Forces and potentials from energy bounds for ¹A₁, ³B₂ and ¹B₂ in Li₂He⁶⁺ (isosceles triangle with apex angle 90°, R = 1 bohr)

Two electrons move in the continuum around fixed nuclei: Li(1) and Li(2) are each a distance R from He, at an angle of 90°, where R = 1. In atomic units Ĥ = h₁ + h₂ + 1/r₁₂, with h = −∇²/2 − 3/r_Li(1) − 2/r_He − 3/r_Li(2). Energies omit the nuclear repulsion, 2·6/1 + 9/1.4142 ≈ 18.364. The point group is C2v, with Li(1) at (0, 0.71, −0.18), He at (0, 0, 0.53) and Li(2) at (0, −0.71, −0.18). In each of the sectors ¹A₁ (totally symmetric), ³B₂ (transforming like y) and ¹B₂, the levels are E₀ ≤ E₁ ≤ …, with each multiplet counted once. What does an enclosure of E₀ prove about the exact state?

Bounds are rounded outwards (lower ones and ρ down, upper ones up), and the factor 2λ + 2c − s is rounded up. Relative widths come from the printed numbers.

Certified lower bounds on the levels of h include −9.406 (1a₁), −8.206 (1b₂), −6.325 (2a₁) and −3.690 (2b₂). Their sums bound the levels of Ĥ, as the repulsion is positive. Bazley's projection, 1/r₁₂ ≥ (Q r₁₂ Q)⁻¹ with Q spanned by the pairs of 39 orbitals, restores part of it:

sector | some low configurations without repulsion | Bazley's E₀ ≥ | Bazley's E₁ ≥
¹A₁ | (1a₁)² −18.812, (1b₂)² −16.412, 1a₁ 2a₁ −15.731 | −17.630 | −15.232
³B₂ | 1a₁ 1b₂ −17.612, 1b₂ 2a₁ −14.531, 1a₁ 2b₂ −13.096 | −16.816 | −13.680
¹B₂ | 1a₁ 1b₂ −17.612, 1b₂ 2a₁ −14.531, 1a₁ 2b₂ −13.096 | −16.066 | −13.464

A normalized ψ of K correlated Gaussians has λ = ⟨Ĥ⟩ and r = (Ĥ − λ)ψ. Even with half its kinetic energy, h is certified to stay above −14.5. So with T the electrons' kinetic energy and any s > 0, Ĥ + c ≥ (T + s)/2 for c = 29 + s/2. Given ρ ≤ E₁ and μ ≥ ⟨r|(Ĥ + c)⁻¹|r⟩, the weighted Temple inequality bounds λ − E₀ by ε = μ(ρ + c)/(ρ − λ). Where Bazley's bound on E₀ is closer, ε is the distance to that. The part χ of ψ orthogonal to the exact state lies above ρ and has ⟨χ|Ĥ − E₀|χ⟩ ≤ ε, so ‖χ‖² ≤ b = ε/(ρ − λ) and ⟨χ|T|χ⟩ ≤ τ = 2ε + (2λ + 2c − s)b. By hydrogen's inequality ⟨χ|1/r|χ⟩ ≤ ‖χ‖‖∇χ‖, its 1/r₁₂ is at most √(bτ), and its Σ1/r over both electrons twice that. For an operator A ≥ 0, √⟨A⟩ obeys the triangle inequality, so the exact mean lies between the two values (√⟨ψ|A|ψ⟩ ± √⟨χ|A|χ⟩)², once the larger is divided by 1 − b. Each step is rounded outwards, with μ covering the rounding of λ, and each ± has one more unit in its last digit for the rounding of the root before it.

¹A₁ has ρ = −15.232, s = 5 and c = 31.5. Some smaller bases give:

K | λ | μ | ε | b | τ | √(T in ψ) ± √τ | exact T
32 | −17.5749 | 0.00436 | 0.0303 | 0.0130 | 0.358 | 2.675 ± 0.600 | [4.3, 10.9]
64 | −17.57648 | 0.000502 | 0.00349 | 0.00149 | 0.0411 | 2.675 ± 0.204 | [6.1, 8.4]
128 | −17.576657 | 4.79×10⁻⁵ | 0.000333 | 0.000143 | 0.00394 | 2.6753 ± 0.0629 | [6.82, 7.50]

At K = 256 (88 s), λ = −17.5766726 and μ = 6.67×10⁻⁶. Rounding up, ε = 0.0000463, b = 0.0000463/2.3446726 = 1.98×10⁻⁵, τ = 2·0.0000463 + 22.85·1.98×10⁻⁵ = 0.000546 and √(bτ) = 0.000104.

A | mean in ψ | its root ± √(bound in χ) | exact mean | relative width
T | 7.15736 | 2.6753 ± 0.0235 | [7.03, 7.29] | 3.6%
1/r₁₂ | 1.11144 | 1.0542 ± 0.0103 | [1.089, 1.134] | 4.0%
Σ1/r_Li(1) | 3.36765 | 1.8351 ± 0.0146 | [3.31, 3.43] | 3.6%
Σ1/r_He | 2.81978 | 1.6792 ± 0.0146 | [2.770, 2.870] | 3.5%

³B₂ has ρ = −13.68, s = 5 and c = 31.5. Some smaller bases give:

K | λ | μ | ε | b | τ | √(T in ψ) ± √τ | exact T
32 | −16.79618 | 0.00174 | 0.00996 | 0.00320 | 0.0981 | 3.063 ± 0.315 | [7.5, 11.5]
64 | −16.79683 | 0.000178 | 0.00102 | 0.000328 | 0.0101 | 3.063 ± 0.102 | [8.7, 10.1]
128 | −16.796896 | 2.05×10⁻⁵ | 0.000118 | 3.79×10⁻⁵ | 0.00117 | 3.0626 ± 0.0344 | [9.16, 9.60]

At K = 256 (89 s), λ = −16.7969034 and μ = 3.10×10⁻⁶. Rounding up, ε = 0.0000178, b = 0.0000178/3.1169034 = 5.72×10⁻⁶, τ = 2·0.0000178 + 24.41·5.72×10⁻⁶ = 0.000176 and √(bτ) = 3.18×10⁻⁵.

A | mean in ψ | its root ± √(bound in χ) | exact mean | relative width
T | 9.37946 | 3.0626 ± 0.0134 | [9.29, 9.47] | 1.9%
1/r₁₂ | 0.788844 | 0.88817 ± 0.00565 | [0.778, 0.799] | 2.7%
Σ1/r_Li(1) | 3.692086 | 1.92148 ± 0.00799 | [3.661, 3.723] | 1.7%
Σ1/r_He | 2.406344 | 1.55124 ± 0.00799 | [2.381, 2.432] | 2.1%

¹B₂ has ρ = −13.464, s = 5 and c = 31.5. Some smaller bases give:

K | λ | μ | ε | b | τ | √(T in ψ) ± √τ | exact T
32 | −15.9410 | 0.00403 | 0.0294 | 0.0119 | 0.370 | 2.891 ± 0.610 | [5.2, 12.5]
64 | −15.94245 | 0.000467 | 0.00340 | 0.00138 | 0.0429 | 2.891 ± 0.209 | [7.1, 9.7]
128 | −15.942607 | 4.87×10⁻⁵ | 0.000355 | 0.000144 | 0.00448 | 2.8913 ± 0.0671 | [7.97, 8.76]

At K = 256 (88 s), λ = −15.9426234 and μ = 5.77×10⁻⁶. Rounding up, ε = 0.0000420, b = 0.0000420/2.4786234 = 1.70×10⁻⁵, τ = 2·0.0000420 + 26.12·1.70×10⁻⁵ = 0.000529 and √(bτ) = 9.49×10⁻⁵.

A | mean in ψ | its root ± √(bound in χ) | exact mean | relative width
T | 8.35986 | 2.8913 ± 0.0231 | [8.22, 8.50] | 3.3%
1/r₁₂ | 1.517356 | 1.23181 ± 0.00976 | [1.493, 1.542] | 3.2%
Σ1/r_Li(1) | 3.42352 | 1.8503 ± 0.0139 | [3.37, 3.48] | 3.2%
Σ1/r_He | 2.63936 | 1.6246 ± 0.0139 | [2.594, 2.685] | 3.4%

The total energy E is E₀ ∈ [λ − ε, λ] plus the centres' own [18.3639, 18.3640]. The virial theorem gives the force on a uniform stretch, −R dE/dR = E + ⟨T⟩:

state | E | E + ⟨T⟩ | dE/dR | the frame tends to
¹A₁ | [0.7871, 0.7874] | [7.8171, 8.0774] | [−8.08, −7.81] | expand
³B₂ | [1.5669, 1.5671] | [10.8569, 11.0371] | [−11.04, −10.85] | expand
¹B₂ | [2.4212, 2.4214] | [10.6412, 10.9214] | [−10.93, −10.64] | expand

The exact means are ordered (with overlapping ones in braces) as follows.
T: ¹A₁ < ¹B₂ < ³B₂
1/r₁₂: ³B₂ < ¹A₁ < ¹B₂
Σ1/r_Li(1): {¹A₁, ¹B₂} < ³B₂
Σ1/r_He: ³B₂ < ¹B₂ < ¹A₁